A lower bound worked in full for singlet isodiazene (H₂NN) with N1–N2 at 1.7 Å, (4e, 4o)

The model geometry, chosen for the singlet, is planar C2v, with these bond lengths in Å: N1–N2 1.20; N1–H1, N1–H2 1.05. Angle: H1–N1–H2 111°. From there N1–N2 is set to 1.7 Å, the pieces moving rigidly. H is the Coulomb Hamiltonian of 4 electrons in the 4 natural orbitals of a ¹A₁ CASSCF/cc-pVDZ solution, with 6 inner orbitals (4 a₁, 1 b₁, 1 b₂) kept full.

Orbitals (C2v labels; main atomic weights):
1 (a₁): σ(N1–N2); N2 2p 47%, N1 2p 40%
2 (b₂): N2 2p
3 (b₁): N2 2pπ
4 (a₁): σ*(N1–N2); N2 2p 51%, N1 2p 31%

With E_pq = Σ_σ a†_pσ a_qσ, and leaving out the constant energy of the nuclei and inner orbitals, H = Σ h_pq E_pq + ½ Σ (pq|rs)(E_pq E_rs − δ_qr E_ps). The integrals below, rounded to whole millihartrees (mEh), define this finite model, whose lower bounds say nothing about the continuum. Those not related to them by permutation symmetry are zero.
h₁₁ = −2059, h₂₂ = −2037, h₃₃ = −2006, h₄₄ = −1728, h₁₄ = −240
(11|11) = 570, (22|22) = 682, (33|33) = 655, (44|44) = 654, (11|22) = 469, (11|33) = 473, (11|44) = 593, (22|33) = 601, (22|44) = 529, (33|44) = 533
(12|12) = 18, (13|13) = 16, (14|14) = 199, (23|23) = 33, (24|24) = 25, (34|34) = 26
(11|14) = −31, (12|24) = 16, (13|34) = 13, (14|22) = 150, (14|33) = 134, (14|44) = −2

Enclose its lowest singlet energy E by a trial state and a certificate short enough to check.

Energy bounds are rounded outwards (lower ones down, upper ones up), and floors on eigenvalues and the certificate's constant are rounded down. Gaps come from the printed energies.

The determinant Φ with occupations |2200⟩ has E₀ = 2h₁₁ + 2h₂₂ + (11|11) + (22|22) + 4(11|22) − 2(12|12) = −5100. These orthogonal functions have its spin:
E₄₁²Φ/2, with coupling to Φ (14|14) = 199, lies −2h₁₁ + 2h₄₄ − (11|11) + (44|44) − 4(11|22) + 4(22|44) + 2(12|12) − 2(24|24) = 972 above it
E₃₂²Φ/2, with coupling to Φ (23|23) = 33, lies −2h₂₂ + 2h₃₃ − (22|22) + (33|33) − 4(11|22) + 4(11|33) + 2(12|12) − 2(13|13) = 55 above it
E₃₁²E₄₂²Φ/4, with coupling to Φ 0
On Φ and these, H − E₀ has the lower triangle [0; 199, 972; 33, 0, 55; 0, 33, 199, 1021]. The coefficients 1, −0.2, −0.47, 0.09 give E ≤ −5100 − 69.3438/1.269 ≤ −5154.64. Full CI, which is numerically exact, gives E ≤ −5155.005, so the correlation energy E₀ − E is 55.005 mEh.

On 4 electrons, H is a sum over pairs of K = (h + h′)/3 + v, where h and h′ act on the pair's two electrons and v is their repulsion. A singlet has on average 3 singlet and 3 triplet pairs. Each costs at least K's lowest eigenvalue for its spin (the D condition). The normalized pair 11 has 2×(−2059)/3 + 570 = −802.7, and 12 has (−2059 − 2037)/3 + 469 ± 18. Here are K's blocks, as rounded lower triangles, each with a floor on its eigenvalues that was proved by exact elimination.
Singlet 11, 14, 22, 33, 44: [−802.7; −157.0, −470.3; 18.0, 22.6, −676.0; 16.0, 18.4, 33.0, −682.3; 199.0, −116.0, 25.0, 26.0, −498.0] ≥ −922.2
Singlet 12, 24: [−878.3; 86.0, −701.0] ≥ −913.2
Singlet 13, 34: [−866.0; 67.0, −685.7] ≥ −888.2
Singlet 23: at least −713.7
Triplet 12, 24: [−914.3; −54.0, −751.0] ≥ −930.6
Triplet 13, 34: [−898.0; −41.0, −737.7] ≥ −907.9
Triplet 14: at least −868.4
Triplet 23: at least −779.7
So E ≥ −3×922.2 − 3×930.6 = −5558.4, a gap of 733% of the correlation energy.

Holes give the Q condition. The full shell has the Fock elements F₁₁ = −2059 + 570 + 2×469 − 18 + 2×473 − 16 + 2×593 − 199 = 1348, F₂₂ = −2037 + 682 + 2×469 − 18 + 2×601 − 33 + 2×529 − 25 = 1767, F₃₃ = −2006 + 655 + 2×473 − 16 + 2×601 − 33 + 2×533 − 26 = 1788, F₄₄ = −1728 + 654 + 2×593 − 199 + 2×529 − 25 + 2×533 − 26 = 1986 and F₁₄ = 266, and the energy tr(h + F) = −941. Its 4 holes have −F for h and the same repulsion, and form 3 singlet and 3 triplet pairs.
Singlet 11, 14, 22, 33, 44: [−328.7; −169.2, −319.3; 18.0, 22.6, −496.0; 16.0, 18.4, 33.0, −537.0; 199.0, −128.2, 25.0, 26.0, −670.0] ≥ −770.1
Singlet 12, 24: [−551.3; 77.3, −697.0] ≥ −730.4
Singlet 13, 34: [−556.3; 58.3, −699.0] ≥ −719.9
Singlet 23: −551.0
Triplet 12, 24: [−587.3; −45.3, −747.0] ≥ −759.0
Triplet 13, 34: [−588.3; −32.3, −751.0] ≥ −757.2
Triplet 14: at least −717.4
Triplet 23: −617.0
So E ≥ −941 − 3×770.1 − 3×759.0 = −5528.3, a gap of 679%.

Subtracting squares first does better. Let γ_pq = ⟨E_pq⟩ and Γ_pq,rs = Σ_στ ⟨a†_pσ a†_qτ a_sτ a_rσ⟩ = Γ_qp,sr = Γ_rs,pq in a real state, so that ⟨H⟩ = Σ h_pq γ_pq + ½ Σ (pr|qs) Γ_pq,rs. ‖B‖² is ⟨B†B⟩ summed over any spin components, P†_pq = a†_p↑a†_q↓ + a†_q↑a†_p↓ (one term if p = q), and σ_pq = a†_p σ a_q with Pauli's matrices.
s₁ = ‖E₁₄ + 0.22E₂₂ + 0.21E₄₁ − 0.18E₁₁‖² = 0.0765γ₁₁ + 0.0484γ₂₂ + γ₄₄ − 0.36γ₁₄ + 0.0324Γ₁₁,₁₁ − 0.0792Γ₁₂,₁₂ + 1.0441Γ₁₄,₄₁ + 0.0484Γ₂₂,₂₂ − 0.4356Γ₁₁,₁₄ + 0.42Γ₁₁,₄₄ + 0.5324Γ₁₂,₄₂
s₂ = ‖P†₁₁ − 0.47P†₁₄ + 0.19P†₄₄ − 0.05P†₂₂‖² = 1.4804 − 1.2209γ₁₁ − 0.0025γ₂₂ − 0.257γ₄₄ + 1.1186γ₁₄ + 0.5Γ₁₁,₁₁ + 0.2209Γ₁₄,₁₄ + 0.2209Γ₁₄,₄₁ + 0.00125Γ₂₂,₂₂ + 0.01805Γ₄₄,₄₄ − 0.94Γ₁₁,₁₄ − 0.05Γ₁₁,₂₂ + 0.19Γ₁₁,₄₄ + 0.047Γ₁₄,₂₂ − 0.1786Γ₁₄,₄₄ − 0.0095Γ₂₂,₄₄
s₃ = ‖σ₁₁ + 0.27σ₃₃ + 0.24σ₂₂ − 0.17σ₁₄‖² = 3γ₁₁ + 0.1728γ₂₂ + 0.2187γ₃₃ + 0.0867γ₄₄ − 1.02γ₁₄ − 3Γ₁₁,₁₁ − 0.48Γ₁₂,₁₂ − 0.96Γ₁₂,₂₁ − 0.54Γ₁₃,₁₃ − 1.08Γ₁₃,₃₁ − 0.0578Γ₁₄,₁₄ − 0.0289Γ₁₄,₄₁ − 0.1728Γ₂₂,₂₂ − 0.1296Γ₂₃,₂₃ − 0.2592Γ₂₃,₃₂ − 0.2187Γ₃₃,₃₃ + 1.02Γ₁₁,₁₄ + 0.1632Γ₁₂,₂₄ + 0.0816Γ₁₂,₄₂ + 0.1836Γ₁₃,₃₄ + 0.0918Γ₁₃,₄₃
s₄ = ‖σ₄₄ + 0.34σ₂₂ + 0.32σ₃₃‖² = 0.3468γ₂₂ + 0.3072γ₃₃ + 3γ₄₄ − 0.3468Γ₂₂,₂₂ − 0.2176Γ₂₃,₂₃ − 0.4352Γ₂₃,₃₂ − 0.68Γ₂₄,₂₄ − 1.36Γ₂₄,₄₂ − 0.3072Γ₃₃,₃₃ − 0.64Γ₃₄,₃₄ − 1.28Γ₃₄,₄₃ − 3Γ₄₄,₄₄
s₅ = ‖P†₁₁ + 0.28P†₂₂ + 0.21P†₄₄ + 0.12P†₃₃‖² = 1.1369 − γ₁₁ − 0.0784γ₂₂ − 0.0144γ₃₃ − 0.0441γ₄₄ + 0.5Γ₁₁,₁₁ + 0.0392Γ₂₂,₂₂ + 0.0072Γ₃₃,₃₃ + 0.02205Γ₄₄,₄₄ + 0.28Γ₁₁,₂₂ + 0.12Γ₁₁,₃₃ + 0.21Γ₁₁,₄₄ + 0.0336Γ₂₂,₃₃ + 0.0588Γ₂₂,₄₄ + 0.0252Γ₃₃,₄₄
s₆ = ‖P†₂₂ + 0.49P†₃₃ − 0.33P†₁₁ − 0.04P†₄₄‖² = 1.3506 − 0.1089γ₁₁ − γ₂₂ − 0.2401γ₃₃ − 0.0016γ₄₄ + 0.05445Γ₁₁,₁₁ + 0.5Γ₂₂,₂₂ + 0.12005Γ₃₃,₃₃ + 0.0008Γ₄₄,₄₄ − 0.33Γ₁₁,₂₂ − 0.1617Γ₁₁,₃₃ + 0.0132Γ₁₁,₄₄ + 0.49Γ₂₂,₃₃ − 0.04Γ₂₂,₄₄ − 0.0196Γ₃₃,₄₄
s₇ = ‖σ₁₄ − 0.29σ₂₂ − 0.2σ₄₁‖² = 0.12γ₁₁ + 0.2523γ₂₂ + 3γ₄₄ − 2.08Γ₁₄,₁₄ − 1.04Γ₁₄,₄₁ − 0.2523Γ₂₂,₂₂ + 1.2Γ₁₁,₄₄ + 0.928Γ₁₂,₂₄ + 0.464Γ₁₂,₄₂
s₈ = ‖σ₃₃ − 0.69σ₁₄ − 0.49σ₁₁ + 0.44σ₂₂‖² = 0.7203γ₁₁ + 0.5808γ₂₂ + 3γ₃₃ + 1.4283γ₄₄ + 2.0286γ₁₄ − 0.7203Γ₁₁,₁₁ + 0.4312Γ₁₂,₁₂ + 0.8624Γ₁₂,₂₁ + 0.98Γ₁₃,₁₃ + 1.96Γ₁₃,₃₁ − 0.9522Γ₁₄,₁₄ − 0.4761Γ₁₄,₄₁ − 0.5808Γ₂₂,₂₂ − 0.88Γ₂₃,₂₃ − 1.76Γ₂₃,₃₂ − 3Γ₃₃,₃₃ − 2.0286Γ₁₁,₁₄ + 1.2144Γ₁₂,₂₄ + 0.6072Γ₁₂,₄₂ + 2.76Γ₁₃,₃₄ + 1.38Γ₁₃,₄₃
s₉ = ‖P†₁₄ + 0.46P†₁₁ + 0.19P†₂₂ + 0.12P†₄₄‖² = 2.2621 − 1.2116γ₁₁ − 0.0361γ₂₂ − 1.0144γ₄₄ − 1.16γ₁₄ + 0.1058Γ₁₁,₁₁ + Γ₁₄,₁₄ + Γ₁₄,₄₁ + 0.01805Γ₂₂,₂₂ + 0.0072Γ₄₄,₄₄ + 0.92Γ₁₁,₁₄ + 0.0874Γ₁₁,₂₂ + 0.0552Γ₁₁,₄₄ + 0.38Γ₁₄,₂₂ + 0.24Γ₁₄,₄₄ + 0.0228Γ₂₂,₄₄

In ⟨H⟩ − 51s₁ − 344.8s₂ − 63s₃ − 36.2s₄ − 131s₅ − 21s₆ − 16.8s₇ − 5s₈ − 20.1s₉, these coefficients change:
constant: −1.4804×344.8 − 1.1369×131 − 1.3506×21 − 2.2621×20.1 ≥ −733.21
γ₁₁: −2059 − 0.0765×51 + 1.2209×344.8 − 3×63 + 131 + 0.1089×21 − 0.12×16.8 − 0.7203×5 + 1.2116×20.1 ≈ −1678.91
γ₂₂: −2037 − 0.0484×51 + 0.0025×344.8 − 0.1728×63 − 0.3468×36.2 + 0.0784×131 + 21 − 0.2523×16.8 − 0.5808×5 + 0.0361×20.1 ≈ −2037.19
γ₃₃: −2006 − 0.2187×63 − 0.3072×36.2 + 0.0144×131 + 0.2401×21 − 3×5 ≈ −2038.97
γ₄₄: −1728 − 51 + 0.257×344.8 − 0.0867×63 − 3×36.2 + 0.0441×131 + 0.0016×21 − 3×16.8 − 1.4283×5 + 1.0144×20.1 ≈ −1835.79
γ₁₄: −480 + 0.36×51 − 1.1186×344.8 + 1.02×63 − 2.0286×5 + 1.16×20.1 ≈ −769.9
Γ₁₁,₁₁: 285 − 0.0324×51 − 0.5×344.8 + 3×63 − 0.5×131 − 0.05445×21 + 0.7203×5 − 0.1058×20.1 ≈ 234.78
Γ₁₂,₁₂: 469 + 0.0792×51 + 0.48×63 − 0.4312×5 ≈ 501.12
Γ₁₂,₂₁: 18 + 0.96×63 − 0.8624×5 ≈ 74.17
Γ₁₃,₁₃: 473 + 0.54×63 − 0.98×5 = 502.12
Γ₁₃,₃₁: 16 + 1.08×63 − 1.96×5 = 74.24
Γ₁₄,₁₄: 593 − 0.2209×344.8 + 0.0578×63 + 2.08×16.8 + 0.9522×5 − 20.1 ≈ 540.08
Γ₁₄,₄₁: 199 − 1.0441×51 − 0.2209×344.8 + 0.0289×63 + 1.04×16.8 + 0.4761×5 − 20.1 ≈ 71.16
Γ₂₂,₂₂: 341 − 0.0484×51 − 0.00125×344.8 + 0.1728×63 + 0.3468×36.2 − 0.0392×131 − 0.5×21 + 0.2523×16.8 + 0.5808×5 − 0.01805×20.1 ≈ 352.69
Γ₂₃,₂₃: 601 + 0.1296×63 + 0.2176×36.2 + 0.88×5 ≈ 621.44
Γ₂₃,₃₂: 33 + 0.2592×63 + 0.4352×36.2 + 1.76×5 ≈ 73.88
Γ₂₄,₂₄: 529 + 0.68×36.2 ≈ 553.62
Γ₂₄,₄₂: 25 + 1.36×36.2 ≈ 74.23
Γ₃₃,₃₃: 327.5 + 0.2187×63 + 0.3072×36.2 − 0.0072×131 − 0.12005×21 + 3×5 ≈ 363.93
Γ₃₄,₃₄: 533 + 0.64×36.2 ≈ 556.17
Γ₃₄,₄₃: 26 + 1.28×36.2 ≈ 72.34
Γ₄₄,₄₄: 327 − 0.01805×344.8 + 3×36.2 − 0.02205×131 − 0.0008×21 − 0.0072×20.1 ≈ 426.33
Γ₁₁,₁₄: −62 + 0.4356×51 + 0.94×344.8 − 1.02×63 + 2.0286×5 − 0.92×20.1 ≈ 211.72
Γ₁₁,₂₂: 18 + 0.05×344.8 − 0.28×131 + 0.33×21 − 0.0874×20.1 ≈ 3.73
Γ₁₁,₃₃: 16 − 0.12×131 + 0.1617×21 ≈ 3.68
Γ₁₁,₄₄: 199 − 0.42×51 − 0.19×344.8 − 0.21×131 − 0.0132×21 − 1.2×16.8 − 0.0552×20.1 ≈ 63.01
Γ₁₂,₂₄: 32 − 0.1632×63 − 0.928×16.8 − 1.2144×5 ≈ 0.06
Γ₁₂,₄₂: 300 − 0.5324×51 − 0.0816×63 − 0.464×16.8 − 0.6072×5 ≈ 256.88
Γ₁₃,₃₄: 26 − 0.1836×63 − 2.76×5 ≈ 0.63
Γ₁₃,₄₃: 268 − 0.0918×63 − 1.38×5 ≈ 255.32
Γ₁₄,₂₂: 32 − 0.047×344.8 − 0.38×20.1 ≈ 8.16
Γ₁₄,₄₄: −4 + 0.1786×344.8 − 0.24×20.1 ≈ 52.76
Γ₂₂,₃₃: 33 − 0.0336×131 − 0.49×21 ≈ 18.31
Γ₂₂,₄₄: 25 + 0.0095×344.8 − 0.0588×131 + 0.04×21 − 0.0228×20.1 ≈ 20.95
Γ₃₃,₄₄: 26 − 0.0252×131 + 0.0196×21 ≈ 23.11
Sharing each, unrounded, among its equal moments gives new integrals, and a new K.
Singlet 11, 14, 22, 33, 44: [−649.72; −31.76, −560.33; 3.73, 5.77, −652.76; 3.68, 18.38, 18.31, −631.44; 63.01, −144.16, 20.95, 23.11, −371.21] ≥ −663.50
Singlet 12, 24: [−663.41; 0.15, −663.15] ≥ −663.48
Singlet 13, 34: [−662.93; −0.34, −663.08] ≥ −663.36
Singlet 23: at least −663.40
Triplet 12, 24: [−811.75; −0.09, −811.61] ≥ −811.80
Triplet 13, 34: [−811.41; 0.98, −807.75] ≥ −811.66
Triplet 14: at least −702.65
Triplet 23: at least −811.17
So E ≥ −733.21 − 3×663.50 − 3×811.80 = −5159.11, a gap of 7.5%, and with the short trial state −5159.11 ≤ E ≤ −5154.64.

What each square buys, with the weights optimized afresh each time:
square | E ≥ with those up to it | E ≥ with all but it
s₁ | −5460 | −5170.6
s₂ | −5421 | −5447
s₃ | −5262.5 | −5378
s₄ | −5235.3 | −5201.8
s₅ | −5183.9 | −5208.8
s₆ | −5176.1 | −5171.0
s₇ | −5167.7 | −5169.9
s₈ | −5165.2 | −5167.7
s₉ | −5158.9 | −5165.2

A semidefinite program over all squares of aa, a†a† and a†a (DQG) certifies −5155.536 (a gap of 0.97%, in 0.03 s). Adding T1 and T2′, the sums of two squares of cubic operators whose three-electron terms cancel, gives −5155.009 (a gap of 0.0073%, in 0.1 s).